Onsager's bound for Fm⁺

In atomic units and in the continuum, 99 electrons around a fixed charge 100 have H = Σ (pᵢ²/2 − 100/rᵢ) + Σ 1/rᵢⱼ, with 4851 pairs. Bound the lowest energy E.

Final and intermediate bounds are rounded outwards (lower ones down, upper ones up), with their coefficients rounded in the safe direction. Gaps and percentages come from the printed numbers.

1. Bare shells. The repulsion is positive and can be dropped. The levels −5000/n², with 2n² places each, fill as 2, 8, 18, 32, 39, so E ≥ −5000·(2 + 8/4 + 18/9 + 32/16 + 39/25) = −47800.

2. Screened shells. Let v = δ/(e^(δr) − 1). Lowering the centrifugal 1/r² to v² + δv makes −100v solvable (Eckart), with levels −(100/n − nδ/2)²/2 for all ℓ < n. Once n²δ ≥ 200 a level counts as 0, which is higher. Their filled sum is at least
S = −(100 − δ/2)² − 4(50 − δ)² − 9(100/3 − 3δ/2)² − 16(25 − 2δ)² = −40000 + 3000δ − 177δ²/2, if δ ≥ 8, which unbinds n = 5 and leaves 39 of the 99 at zero energy.
A cloud with potential Q(1/r − v) turns p²/2 − 100/r into Q/100 of the screened operator plus 1 − Q/100 of the bare one, and each is filled separately.

3. Onsager's inequality. The kernel (1 − e^(−μr))/r < 1/r is positive definite, and completing its square about a potential u(r)/r with u(0) = 0 gives Σ 1/rᵢⱼ ≥ Σ u(rᵢ)/rᵢ − ½∫(u′² + u″²/μ²)dr − 99μ/2. For u = Q(1 − rv) the integral term is Q²(δ + δ³/(5μ²))(15 − π²)/36, and (15 − π²)/36 < 1/7. The best μ/δ is near (4Q²/3465)^(1/3). Here and below, the rows show the best Q from a scan of integers, and a few others.
Q = 49, μ = 1.4δ: E ≥ (49/100)S − (51/100)·47800 − (2401/7 + 2401/(35·1.4²) + 99·1.4/2)δ ≥ −43980 + 1022δ − 43.37δ², at least −37970 for δ = 12.
Q = 74, μ = 1.8δ: E ≥ (37/50)S − (13/50)·47800 − (5476/7 + 5476/(35·1.8²) + 99·1.8/2)δ ≥ −42030 + 1300δ − 65.49δ², at least −35580 for δ = 9.9.
Q = 99, μ = 2.2δ: E ≥ (99/100)S − (1/100)·47800 − (9801/7 + 9801/(35·2.2²) + 99·2.2/2)δ ≥ −40080 + 1403δ − 87.62δ², at least −34470 for δ = 8.
Q = 100, μ = 2.3δ: E ≥ S − (10000/7 + 10000/(35·2.3²) + 99·2.3/2)δ ≥ −40000 + 1403δ − 88.5δ², at least −34440 for δ = 8.

4. A trial state. For this bound, take the filling 1s² 2p⁶ 2s² 3d¹⁰ 3s² 3p⁶ 4f¹⁴ 4s² 4p⁶ 4d¹⁰ 5g¹⁸ 5s² 5p⁶ 5d¹⁰ 5f³, which needn't be the atom's own. Average over determinants and drop exchange. By Newton's theorem each pair repels by at most ⟨1/r⟩ of its later member, so each subshell sees a point charge Z* and can be hydrogenic. Within a nodeless one there is a further factor 1 − C(4n, 2n)/16ⁿ, at most 5/8 for 1s, 0.73 for 2p, 0.78 for 3d, 0.81 for 4f and 0.83 for 5g. Some combination of hydrogenic 4f and 5f is orthogonal to the 4f already chosen, and serves as 5f with energy at most −Z*²/50; likewise for 2s, 3s, 3p, 4s, 4p, 4d, 5s, 5p and 5d.
1s²: Z* = 100 − 5/16 = 99.6875, energy −2·99.6875²/2 ≤ −9937
2p⁶: Z* = 100 − 2 − 2.5·0.73 = 96.175, energy −6·96.175²/8 ≤ −6937
2s²: Z* = 100 − 8 − 0.5 = 91.5, energy −2·91.5²/8 ≤ −2093
3d¹⁰: Z* = 100 − 10 − 4.5·0.78 = 86.49, energy −10·86.49²/18 ≤ −4155
3s²: Z* = 100 − 20 − 0.5 = 79.5, energy −2·79.5²/18 ≤ −702
3p⁶: Z* = 100 − 22 − 2.5 = 75.5, energy −6·75.5²/18 ≤ −1900
4f¹⁴: Z* = 100 − 28 − 6.5·0.81 = 66.735, energy −14·66.735²/32 ≤ −1948
4s²: Z* = 100 − 42 − 0.5 = 57.5, energy −2·57.5²/32 ≤ −206
4p⁶: Z* = 100 − 44 − 2.5 = 53.5, energy −6·53.5²/32 ≤ −536
4d¹⁰: Z* = 100 − 50 − 4.5 = 45.5, energy −10·45.5²/32 ≤ −646
5g¹⁸: Z* = 100 − 60 − 8.5·0.83 = 32.945, energy −18·32.945²/50 ≤ −390
5s²: Z* = 100 − 78 − 0.5 = 21.5, energy −2·21.5²/50 ≤ −18
5p⁶: Z* = 100 − 80 − 2.5 = 17.5, energy −6·17.5²/50 ≤ −36
5d¹⁰: Z* = 100 − 86 − 4.5 = 9.5, energy −10·9.5²/50 ≤ −18
5f³: Z* = 100 − 96 − 1 = 3, energy −3·3²/50 = −0.54
The sum is −29522.54, and rounding up, E ≤ −29520.

Result: −34440 ≤ E ≤ −29520. Relative to the trial state's total binding, 29520, the gaps are 61.9% (no repulsion) and 16.7% (Onsager). Screening with Q = 100 closes 73.1% of the first gap.

Uncertified slack: at Q = 100 and δ = 8 the true one-particle levels are 1s² −4608, 2s² −882, 2p⁶ −877, 3s² −228, 3p⁶ −223, 3d¹⁰ −212, 4s² −41, 4p⁶ −36, 4d¹⁰ −28, 4f¹⁴ −14, with 39 left near zero. They sum to about −20930, against S ≈ −21664, so step 2 loses 734. A numerical mean field with exchange gives −31283, which is 1763 below the trial bound. That leaves 2423 of the gap 4920 to Onsager's step and that estimate's own error.

Rescaling step 1 shows that a state with kinetic energy T has a nuclear attraction of at most 2√(47800T). In the state of energy E, T = −E ≥ 29520 by the virial theorem, and the repulsion is the attraction less 2T. That falls with T here, so ⟨Σ 1/rᵢⱼ⟩ ≤ 2√(47800·29520) − 2·29520 ≤ 16100.

Second case. Onsager's bound for Lv¹⁷⁺. 99 electrons around a fixed charge 116 have H = Σ (pᵢ²/2 − 116/rᵢ) + Σ 1/rᵢⱼ, with 4851 pairs.

1. Bare shells. The levels −6728/n², with 2n² places each, fill as 2, 8, 18, 32, 39, so E ≥ −6728·(2 + 8/4 + 18/9 + 32/16 + 39/25) ≥ −64320.

2. Screened shells. Their filled sum is at least
S = −(116 − δ/2)² − 4(58 − δ)² − 9(116/3 − 3δ/2)² − 16(29 − 2δ)² − (39/2)(23.2 − 5δ/2)² = −64319.68 + 5742δ − 1683δ²/8.

3. Onsager's inequality. The kernel (1 − e^(−μr))/r < 1/r is positive definite, and completing its square about a potential u(r)/r with u(0) = 0 gives Σ 1/rᵢⱼ ≥ Σ u(rᵢ)/rᵢ − ½∫(u′² + u″²/μ²)dr − 99μ/2. The best μ/δ is near (4Q²/3465)^(1/3).
Q = 49, μ = 1.4δ: E ≥ (49/116)S − (67/116)·64320 − (2401/7 + 2401/(35·1.4²) + 99·1.4/2)δ ≥ −64320 + 1978δ − 88.87δ², at least −53320 for δ = 11.
Q = 74, μ = 1.8δ: E ≥ (37/58)S − (21/58)·64320 − (5476/7 + 5476/(35·1.8²) + 99·1.8/2)δ ≥ −64320 + 2743δ − 134.3δ², at least −50320 for δ = 10.
Q = 99, μ = 2.2δ: E ≥ (99/116)S − (17/116)·64320 − (9801/7 + 9801/(35·2.2²) + 99·2.2/2)δ ≥ −64320 + 3333δ − 179.6δ², at least −48860 for δ = 9.3.
Q = 115, μ = 2.5δ: E ≥ (115/116)S − (1/116)·64320 − (13225/7 + 13225/(35·2.5²) + 99·2.5/2)δ ≥ −64320 + 3619δ − 208.6δ², at least −48630 for δ = 8.7.

4. A trial state.
1s²: Z* = 116 − 5/16 = 115.6875, energy −2·115.6875²/2 ≤ −13383
2p⁶: Z* = 116 − 2 − 2.5·0.73 = 112.175, energy −6·112.175²/8 ≤ −9437
2s²: Z* = 116 − 8 − 0.5 = 107.5, energy −2·107.5²/8 ≤ −2889
3d¹⁰: Z* = 116 − 10 − 4.5·0.78 = 102.49, energy −10·102.49²/18 ≤ −5835
3s²: Z* = 116 − 20 − 0.5 = 95.5, energy −2·95.5²/18 ≤ −1013
3p⁶: Z* = 116 − 22 − 2.5 = 91.5, energy −6·91.5²/18 ≤ −2790
4f¹⁴: Z* = 116 − 28 − 6.5·0.81 = 82.735, energy −14·82.735²/32 ≤ −2994
4s²: Z* = 116 − 42 − 0.5 = 73.5, energy −2·73.5²/32 ≤ −337
4p⁶: Z* = 116 − 44 − 2.5 = 69.5, energy −6·69.5²/32 ≤ −905
4d¹⁰: Z* = 116 − 50 − 4.5 = 61.5, energy −10·61.5²/32 ≤ −1181
5g¹⁸: Z* = 116 − 60 − 8.5·0.83 = 48.945, energy −18·48.945²/50 ≤ −862
5s²: Z* = 116 − 78 − 0.5 = 37.5, energy −2·37.5²/50 ≤ −56
5p⁶: Z* = 116 − 80 − 2.5 = 33.5, energy −6·33.5²/50 ≤ −134
5d¹⁰: Z* = 116 − 86 − 4.5 = 25.5, energy −10·25.5²/50 ≤ −130
5f³: Z* = 116 − 96 − 1 = 19, energy −3·19²/50 ≤ −21
The sum is −41967, and rounding up, E ≤ −41960.

Result: −48630 ≤ E ≤ −41960. Relative to the trial state's total binding, 41960, the gaps are 53.3% (no repulsion) and 15.9% (Onsager). Screening with Q = 115 closes 70.2% of the first gap.

Uncertified slack: at Q = 115 and δ = 8.7 the true one-particle levels are 1s² −6237, 2s² −1219, 2p⁶ −1213, 3s² −332, 3p⁶ −326, 3d¹⁰ −314, 4s² −70, 4p⁶ −65, 4d¹⁰ −55, 4f¹⁴ −38, 5s² −2.6, 5p⁶ −0.56, 6s² −0.19, 6p⁶ −0.10, 7s² −0.071, 5d¹⁰ −0.056, 7p⁶ −0.048, 8s² −0.037, 6d³ −0.031. They sum to about −29573, against (115/116)S − (1/116)·64320 ≈ −30581, so step 2 loses 1008. A numerical mean field with exchange gives −44403, which is 2443 below the trial bound. That leaves 3219 of the gap 6670 to Onsager's step and that estimate's own error.